Temple's inequality for a Coulomb-plus-quadratic potential in three dimensions

(a) A particle in three dimensions has H = −∇² + V with V = r²/4 − 4/r (ħ²/2m = 1). E₀ is its lowest energy with angular momentum ℓ = 2. Enclose E₀ from the mean and variance of H in simple states, with a proved bound on the next level.
(b) As in (a), with V = r²/2 − 4/r.
(c) As in (a), with V = r² − 4/r.

Bounds are rounded outwards (lower ones down, upper ones up), ρ is rounded down, and energy variances are rounded up. Gaps and percentages come from the rounded numbers as printed.

(a) Writing ψ = r²Yf(r), with Y a spherical harmonic, makes f a radial function in 7 dimensions, with ∇²f = f″ + 6f′/r and weight r⁶.

Let E₁ be the next level in this sector. The isotonic potential V₀ = r²/4 − 4/r² has levels eₙ = (1/2)(4n + 5). Since
  r²(V − V₀ + 1) = r² − 4r + 4 = (r − 2)² ≥ 0
min–max gives E₁ ≥ 9/2 − 1 = 7/2.

If E₁ ≥ ρ, then (H − E₀)(H − ρ) ≥ 0, so a state of mean energy η < ρ and variance σ² gives Temple's bounds η − σ²/(ρ − η) ≤ E₀ ≤ η. Take ρ = 7/2.

For f = φ = e^(−3r/2), (H + 9/4)f = (r²/4 + 5/r)φ. Averaging over the normalized φ², ⟨rⁿ⁺¹⟩/⟨rⁿ⟩ = (n + 7)/3, so ⟨1/r²⟩ = 3/10, ⟨1/r⟩ = 1/2, ⟨r⟩ = 7/3, ⟨r²⟩ = 56/9 and ⟨r⁴⟩ = 560/9. Then
  (f, (H + 9/4)f) = ⟨r²/4 + 5/r⟩ = 14/9 + 5/2 = 73/18
  ‖(H + 9/4)f‖² = ⟨r⁴/16 + 5r/2 + 25/r²⟩ = 35/9 + 35/6 + 15/2 = 155/9
so η = −9/4 + 73/18 = 65/36 and σ² = 155/9 − (73/18)² = 251/324. Thus E₀ ≥ 65/36 − (251/324)/(7/2 − 65/36) = 329/244 > 1.34.

So 1.34 ≤ E₀ ≤ 1.81, a gap of 20% of the kinetic energy (2.33). Numerically (uncertified) E₀ ≈ 1.658. On the same scale the lower bound misses it by 14%, and the upper by 6.5%. By Eckart's inequality this state has a squared overlap of at least (ρ − η)/(ρ − E₀) ≥ (61/36)/(7/2 − 1.34) ≥ 0.78 with the true one.

(b) The isotonic potential V₀ = 49r²/100 − 84/(25r²) has levels eₙ = (7/10)(4n + 27/5). Since
  r²(V − V₀ + 6/5) = r⁴/100 + 6r²/5 − 4r + 84/25 = (25/21)(r − 42/25)² + r⁴/100 + r²/105 ≥ 0
min–max gives E₁ ≥ 329/50 − 6/5 = 269/50.

Take ρ = 16/3.

For f = φ = e^(−5r/3), (H + 25/9)f = (r²/2 + 6/r)φ. Averaging over the normalized φ², ⟨rⁿ⁺¹⟩/⟨rⁿ⟩ = 3(n + 7)/10, so ⟨1/r²⟩ = 10/27, ⟨1/r⟩ = 5/9, ⟨r⟩ = 21/10, ⟨r²⟩ = 126/25 and ⟨r⁴⟩ = 5103/125. Then
  (f, (H + 25/9)f) = ⟨r²/2 + 6/r⟩ = 63/25 + 10/3 = 439/75
  ‖(H + 25/9)f‖² = ⟨r⁴/4 + 6r + 36/r²⟩ = 5103/500 + 63/5 + 40/3 = 54209/1500
so η = −25/9 + 439/75 = 692/225 and σ² = 54209/1500 − (439/75)² < 1.88. Thus E₀ ≥ 692/225 − 1.88/(16/3 − 692/225) > 2.24.

So 2.24 ≤ E₀ ≤ 3.08, a gap of 27% of the kinetic energy (3.13). Numerically (uncertified) E₀ ≈ 2.789. On the same scale the lower bound misses it by 18%, and the upper by 9.3%. By Eckart's inequality this state has a squared overlap of at least (ρ − η)/(ρ − E₀) ≥ (508/225)/(16/3 − 2.24) ≥ 0.72 with the true one.

(c) The isotonic potential V₀ = r² − 9/(4r²) has levels eₙ = 4n + 6. Since
  r²(V − V₀ + 16/9) = 16r²/9 − 4r + 9/4 = (16/9)(r − 9/8)² ≥ 0
min–max gives E₁ ≥ 10 − 16/9 = 74/9.

Take ρ = 74/9.

For f = φ = r^(3/2) e^(−3r), (H + 9)f = (r² + 23/r − 39/(4r²))φ. Averaging over the normalized φ², ⟨rⁿ⁺¹⟩/⟨rⁿ⟩ = (n + 10)/6, so ⟨1/r⁴⟩ = 3/7, ⟨1/r³⟩ = 3/7, ⟨1/r²⟩ = 1/2, ⟨1/r⟩ = 2/3, ⟨r⟩ = 5/3, ⟨r²⟩ = 55/18 and ⟨r⁴⟩ = 715/54. Then
  (f, (H + 9)f) = ⟨r² + 23/r − 39/(4r²)⟩ = 55/18 + 46/3 − 39/8 = 973/72
  ‖(H + 9)f‖² = ⟨r⁴ + 46r − 39/2 + 529/r² − 897/(2r³) + 1521/(16r⁴)⟩ = 715/54 + 230/3 − 39/2 + 529/2 − 2691/14 + 4563/112 = 554705/3024
so η = −9 + 973/72 = 325/72 and σ² = 554705/3024 − (973/72)² < 0.81. Thus E₀ ≥ 325/72 − 0.81/(74/9 − 325/72) > 4.295.

So 4.295 ≤ E₀ ≤ 4.514, a gap of 5.2% of the kinetic energy (4.25). Numerically (uncertified) E₀ ≈ 4.4588. On the same scale the lower bound misses it by 3.9%, and the upper by 1.3%. By Eckart's inequality this state has a squared overlap of at least (ρ − η)/(ρ − E₀) ≥ (89/24)/(74/9 − 4.295) ≥ 0.944 with the true one.